Four neutrons in the 0f7/2 shell with pairing and a quadrupole force: bounds on the lowest I = 2 level

Four neutrons occupy one j = 7/2 orbit, a finite basis of 8 states, as in the simplest model of ⁴⁴Ca on a ⁴⁰Ca core. In MeV,
H = −2 n₀ − 0.47 n₂ + 0.33 n₄ + 0.33 n₆,
where n_J counts the pairs of angular momentum J = 0, 2, …, 6. The pair energies are those of a quadrupole–quadrupole attraction, rounded, with a further 1 MeV of attraction for J = 0. Bound E, the lowest of the two levels with total spin I = 2.

After allowing for any numerical error, bounds are rounded outwards (lower ones down, upper ones up), and the certificate's collected terms down. Gaps and percentages come from the printed numbers.

⟨H⟩ depends only on the mean n_J ≥ 0, so minimizing it under any conditions that every state obeys bounds E from below. There are 4·3/2 = 6 pairs, so E ≥ 6·(−2) = −12. Written as a sum over pairs, I² fixes X = 6 n₂ + 20 n₄ + 42 n₆ at I(I + 1) + 4·2·j(j + 1) = 6 + 126 = 132. These sum rules give −4.68, at n₀ = 20/7 and n₆ = 22/7.

The square of the rank-k multipole operator (k = 2, …, 7) can't be negative. Recoupled into pairs, it is G_k = 4 + 2 Σ R_k(J) n_J ≥ 0, with R_k(J) = −8{7/2 7/2 J; 7/2 7/2 k} (a 6j symbol). With v particles unpaired (the seniority), the quasi-spin Casimir gives n₀ = (4 − v)(6 − v)/16. The levels divide into 1 with v = 2 and 1 with v = 4, so n₀ ≤ 1/2.

Of these 7 inequalities the minimum violates four. Each step imposes the violated one that raises the bound most. Bounds come from the unrounded minima.
1. Imposing n₀ ≤ 1/2 gives E ≥ −1.39, at n₀ = 1/2, n₂ = 11/4 and n₆ = 11/4. In its place, G₃ (which was −5.0) would give −2.18, G₇ (which was −1.7) would give −2.36 and G₅ (which was −2.5) would give −3.62.
2. G₃ = 4 − (462 n₀ + 22 n₂ − 202 n₄ + 238 n₆)/231 is −2/21 there. Imposing G₃ ≥ 0 gives E ≥ −1.36, at n₀ = 1/2, n₂ ≈ 2.71, n₄ = 1/14 and n₆ = 49/18.
Now all 7 hold. For a certificate, subtract the conditions with rounded multipliers, collect terms, and give all 6 pairs the lowest coefficient:
H ≥ H − 0.6411 (1/2 − n₀) − 0.3667 G₃ − 0.03175 (X − 132)
≥ 2.403 − 0.626 n₀ − 0.626 n₂ − 0.626 n₄ − 0.626 n₆
≥ 2.403 − 6·0.626 ≥ −1.36.
Leaving out one group at a time, the linear program falls to −1.95 without seniority and to −1.39 without the odd-rank G_k, and can spare the even-rank G_k.

Trial states in this sector bound E from above. The best I = 2 vector in 7 determinants (2 ms), with n_J ≈ 0.50, 1.83, 1.50, 2.17, gives E ≤ −0.6516. (The state of seniority 2 does as well, to two decimals.) (A state of greatest G₂ does as well, to two decimals.) The best vector's excess of 0.7084 MeV over −1.36 comes from the certificate's terms (multiplier times value in the unrounded state), led by 0.3667·1.90 for G₃ (98%). The other 2% is rounding.

For O of the form a†a†a† (T1) or a†a†a (T2), the three-body terms of O†O + OO† ≥ 0 cancel, which leaves 16 matrix conditions on the n_J, of size ≤ 4. Step 2 violates nine, above all T2 at rank 1/2. That one implies −16 n₀ + 3 n₂ + 38 n₄ − 15 n₆ ≥ 0, where step 2 has −38, and this cut alone gives −0.91. With all 16, a minimum (uncertified) has n_J ≈ 0.50, 1.83, 1.50, 2.17.
conditions | E ≥ | gap | time
sum rules | −4.68 | 316% | <1 ms
linear program | −1.36 | 56% | <1 ms
+ T1 | −0.6517 | 0.0078% | 6 ms
+ T2 | −0.6517 | 0.0078% | 10 ms
Gaps to the upper bound are shares of the 1.2752 MeV of binding below 0.6236, the mean energy of all states. So −0.6517 ≤ E ≤ −0.6516 MeV, with the lower bound from the T1 row, whose own certificate isn't printed.

Adding ⟨H⟩ ≤ −0.65 and extremizing each n_J encloses its mean in the true lowest state.
J | linear program | + T1, T2
0 | 0.00 to 0.50 | 0.49 to 0.50
2 | 1.83 to 3.34 | 1.83 to 1.84
4 | 0.00 to 1.51 | 1.49 to 1.51
6 | 2.16 to 2.75 | 2.16 to 2.17
An average state has n₀ = 3/14, so the lowest one has at least 2.2 times as many J = 0 pairs.